An electron in a layer with a Coulomb-like wall potential and a magnetic field: local-energy bounds

In effective atomic units, H = −½ d²/dz² − 0.5/z + 0.125(z − 0.5)² acts in the 1D continuum region 0 < z < 2, with ψ = 0 on both walls. A magnetic field B = 0.5 lies in the plane of the walls, and the momentum along them centres its parabola at z = 0.5. Bound E, the lowest level, from both sides.

Bounds, including intermediate ones, are rounded outwards (lower ones down, upper ones up). Gaps and shortfalls come from the printed numbers.

The terms 0.03125 − 0.125z + 0.125z² are at least 0. Removing the wall at z = 2 lowers every level, to the Coulomb level n = 1, so E ≥ −0.5²/(2·1²) = −0.1250. A share 0.32 of the kinetic energy holds −0.5/z above its level n = 1, −0.125/0.32. The other 0.68 sees the empty cavity, whose lowest level exceeds 1.233, so E ≥ 0.68·1.233 − 0.125/0.32 ≥ 0.4478. The tangent 0.5/z ≤ (3/32)/z² + 2/3 turns the empty cavity's Bessel order 1/2 into 1/4. That function's first positive zero exceeds 2.78, so E ≥ 2.78²/8 − 2/3 ≥ 0.2993.

Put z = 2x and write ψ = f(x). On 0 < x < 1,
  Hf = [−4x f″ − (8 − x + 8x² − 16x³)f]/(32x).
The boundary conditions are f(0) = 0 and f(1) = 0. If f > 0 inside, E lies between the extremes of the local energy e = Hf/f (Barta). For e to stay finite, f needs f″(0) = −2f′(0) and f″(1) = 0.

Degree 4 allows:
  f = x(1 − x)(3 − x²) = 3x − 3x² − x³ + x⁴,
  f′ = 3 − 6x − 3x² + 4x³,
  f″ = −6 − 6x + 12x²,
  32x·Hf = 51x² − 67x³ + 63x⁴ − 39x⁵ − 24x⁶ + 16x⁷,
  e = (51 − 16x + 47x² + 8x³ − 16x⁴)/(96 − 32x²).
Expand both polynomials in x^j(1 − x)^(4 − j):
j | numerator | denominator | ratio
0 | 51 | 96 | 0.531
1 | 188 | 384 | 0.490
2 | 305 | 544 | 0.561
3 | 258 | 320 | 0.806
4 | 74 | 64 | 1.156
The denominators are positive, so f has no other zero and e is a weighted mean of the ratios. Rows 1 and 4, rounded outwards, prove 0.489 ≤ E ≤ 1.157.

Degree 9 does better:
  f = x(1 − x)(240 − 113x² − 37x³ + 51x⁴ + 21x⁵ − 26x⁶ + 6x⁷) = 240x − 240x² − 113x³ + 76x⁴ + 88x⁵ − 30x⁶ − 47x⁷ + 32x⁸ − 6x⁹,
  f′ = 240 − 480x − 339x² + 304x³ + 440x⁴ − 180x⁵ − 329x⁶ + 256x⁷ − 54x⁸,
  f″ = −480 − 678x + 912x² + 1760x³ − 900x⁴ − 1974x⁵ + 1792x⁶ − 432x⁷,
  32x·Hf = 4872x² − 4904x³ − 2001x⁴ + 36x⁵ + 5808x⁶ − 6310x⁷ + 3073x⁸ − 24x⁹ − 1014x¹⁰ + 560x¹¹ − 96x¹²,
  e = (4872 − 32x − 2033x² − 1997x³ + 3811x⁴ − 2499x⁵ + 574x⁶ + 550x⁷ − 464x⁸ + 96x⁹)/(7680 − 3616x² − 1184x³ + 1632x⁴ + 672x⁵ − 832x⁶ + 192x⁷).
Expand both polynomials in x^j(1 − x)^(9 − j):
j | numerator | denominator | ratio
0 | 4872 | 7680 | 0.63438
1 | 43816 | 69120 | 0.63391
2 | 173103 | 272864 | 0.63439
3 | 392124 | 618624 | 0.63386
4 | 561216 | 886272 | 0.63323
5 | 527078 | 832192 | 0.63336
6 | 325049 | 513056 | 0.63355
7 | 127236 | 200832 | 0.63354
8 | 28796 | 45440 | 0.63371
9 | 2878 | 4544 | 0.63336
Rows 4 and 2, rounded outwards, prove 0.63323 ≤ E ≤ 0.63440.

The next level is Δ ≈ 3.58 higher. Polynomials fitted to flatten e about a numerical solution's energy, checked exactly, give:
degree | lower | upper | gap/Δ | seconds
6 | 0.614 | 0.656 | 0.012 | 0.009
8 | 0.6331 | 0.6343 | 3.4e-4 | 0.01
10 | 0.633684 | 0.633705 | 5.9e-6 | 0.02
12 | 0.63369438 | 0.63369470 | 8.9e-8 | 0.02

At E ≈ 0.6337 the eigenfunction's series begins x − x² − 0.470x³ + 0.313x⁴ + 0.382x⁵, and f/240 begins x − x² − 0.471x³ + 0.317x⁴ + 0.367x⁵. The printed f of degree 9 has ⟨z⟩ ≈ 0.9280, against 0.9280 for the eigenfunction (both uncertified). Its bounds are 3.3e-4 Δ apart, while its mean energy is only 2.8e-9 Δ above E (from unrounded values). The comparison bounds fall short of the best upper bound by 0.21 Δ (free atom), 0.052 Δ (shared kinetic energy) and 0.093 Δ (inverse-square tangent).

Local-energy bounds on the same level with ∂ψ/∂z = −σψ at z = 2:
σ | lower | upper
0 | −0.0182 | −0.0181
0.5 | 0.1349 | 0.1350
5 | 0.4892 | 0.4893
∞ (ψ = 0) | 0.6336 | 0.6337
The level crosses zero between σ = 0 and 0.5.